Bounds on the magnetization curve of the spin-1/2 Heisenberg antiferromagnet on the maple-leaf lattice, J = (1, 1, 1)

Spins 1/2 sit on the infinite maple-leaf lattice (3⁴.6). Its 2D cell has six sites (A1 to A6), and A4(0,−1) is A4 shifted by (0,−1) cells. Each cell's 15 bonds form three symmetry classes:
class 1, J₁ = 1: A1–A2, A1–A5, A2–A5, A3–A4, A3–A6, A4–A6 (making triangles)
class 2, J₂ = 1: A1–A4(0,−1), A2–A6, A3–A5(−1,0) (making dimers)
class 3, J₃ = 1: A1–A3(1,0), A1–A6(0,−1), A2–A3, A2–A4(0,−1), A4–A5(−1,0), A5–A6 (making hexagons)
H = Σ J Sᵢ·Sⱼ − h Σ Sᶻᵢ counts each bond once, with ħ = 1. Bound the ground-state energy per site e at every h ≥ 0, and the field h* at which all spins become polarized.

Decimal bounds and ranges are rounded outwards (lower ends down, upper ends up), and the cone's coefficient of sin²θ up. Gaps come from the rounded bounds.

Let c₁, c₂, c₃ be the mean of ⟨S·S⟩ over each class, and m that of ⟨Sᶻ⟩. Then e = c₁ + (1/2)c₂ + c₃ − hm. A piece with total spin T has Tᶻ ≤ T, so any rising line under its levels, plotted against T, is an operator inequality in Tᶻ. Averaged over the piece's symmetry copies, it holds for these means in any state. S₁, S₂, … are a piece's spins as listed, and a sum of spins shares its letter with its quantum number.

The bond A1–A2 has levels −3/4, 1/4 at T = 0, 1, so c₁ ≥ max[−3/4, 2m − 3/4].
The bond A1–A4(0,−1) likewise gives c₂ ≥ max[−3/4, 2m − 3/4].
The bond A1–A3(1,0) likewise gives c₃ ≥ max[−3/4, 2m − 3/4].
(a) On the triangle {A1, A5, A3(1,0)}, T = S₁+S₂+S₃ gives S₁·S₂ + S₁·S₃ + S₂·S₃ = (1/2)T(T+1) − 9/8. Its lowest level for each T is −3/4, 3/4 at T = 1/2, 3/2, and Tᶻ averages to 3m. So
  c₁ + c₂ + c₃ ≥ max[−3/4, (9/2)m − 3/2].
(b) The triangle {A1, A2, A5} has the levels of (a), and Tᶻ averages to 3m. So
  3c₁ ≥ max[−3/4, (9/2)m − 3/2].
(c) On the 5-site piece {A1, A6(0,−1), A5, A2, A3(1,0)}, K = S₄+S₅, L = S₃+K, M = S₂+L and T = S₁+M give 3S₁·M + S₃·K = (3/2)T(T+1) − (3/2)M(M+1) + (1/2)L(L+1) − (1/2)K(K+1) − 3/2. Its lowest level for each T is −4, −4, 7/2 at T = 1/2, 3/2, 5/2, and Tᶻ averages to 5m. So
  7c₁ + c₂ + 6c₃ ≥ max[−4, (75/2)m − 61/4].

Minimizing e under these, with c₁ ≤ 1/4, c₂ ≤ 1/4, c₃ ≤ 1/4 and |m| ≤ 1/2, gives a broken line:
h | optimal c₁, c₂, c₃ | optimal m | e ≥
0 to 1/6 | 1/12, −1/12, −3/4 | 0 | −17/24
1/6 to 49/24 | −7/36, −5/36, −5/12 | 1/6 | −49/72 − (1/6)h
49/24 to 4 | −43/188, −13/188, −73/188 | 17/94 | −245/376 − (17/94)h
above 4 | 1/4, 1/4, 1/4 | 1/2 | 5/8 − (1/2)h
As e is concave in h, and its slope is at least −1/2, only the corners need proof, each by a positive combination of the inequalities:
  h = 0: e = (1/12)c₃ + (5/12)(c₁ + c₂ + c₃) + (1/12)(7c₁ + c₂ + 6c₃) ≥ −1/16 − 5/16 − 1/3 = −17/24
  h = 1/6: e = (1/12)(c₃ − 2m) + (5/12)(c₁ + c₂ + c₃) + (1/12)(7c₁ + c₂ + 6c₃) ≥ −1/16 − 5/16 − 1/3 = −17/24
  h = 49/24: e = (1/12)(c₃ − 2m) + (5/24)(2c₁ + 2c₂ + 2c₃ − 9m) + (1/12)(7c₁ + c₂ + 6c₃) ≥ −1/16 − 5/8 − 1/3 = −49/48
  h = 4: e = (1/2)(c₃ − 2m) + (1/4)(2c₁ + 2c₂ + 2c₃ − 9m) + (1/4)(2c₁ − 3m) ≥ −3/8 − 3/4 − 1/4 = −11/8

Trial states give upper bounds. In the cone state the spins have azimuth 0° at A1, 120° at A2, 270° at A3, 150° at A4, 240° at A5, 30° at A6, advancing by 240° and 240° per cell along the axes, and one polar angle θ. So e ≤ −0.3415 sin²θ + (5/8) cos²θ − (1/2)h cos θ, which is least at cos θ ≈ 0.2587 h, up to 1.
State 1 has each class-2 bond at its lowest level with T = Tᶻ = 0: c₁ = 0, c₂ = −3/4, c₃ = 0 and m = 0, so e ≤ −3/8.
State 2 has all spins up: c₁ = 1/4, c₂ = 1/4, c₃ = 1/4 and m = 1/2, so e ≤ 5/8 − (1/2)h.

The pieces are added one at a time below. Gaps are relative to 0.375, the size of the trial energy at h = 0. The last column is what the inequalities allow once e is at most the trial energy, before that is rounded.
h | e ≥ from bonds | with (a) | with (b) | with (c) | e ≤ | gap | m over its saturated value
0 | −1.875 | −0.875 | −0.875 | −0.709 | −0.375 (state 1) | 89% | ≤ 0.50
1 | −1.875 | −1.000 | −0.875 | −0.848 | −0.406 (cone) | 118% | ≤ 0.65
2 | −1.875 | −1.125 | −1.042 | −1.014 | −0.600 (cone) | 110% | ≤ 0.78
3 | −1.875 | −1.292 | −1.209 | −1.195 | −0.923 (cone) | 73% | 0.15 to 0.91

Above h = 4 the lower bound equals the polarized state's energy, so h* ≤ 4. The cone is lower than that state up to h = 3.866. So 3.866 ≤ h* ≤ 4.000.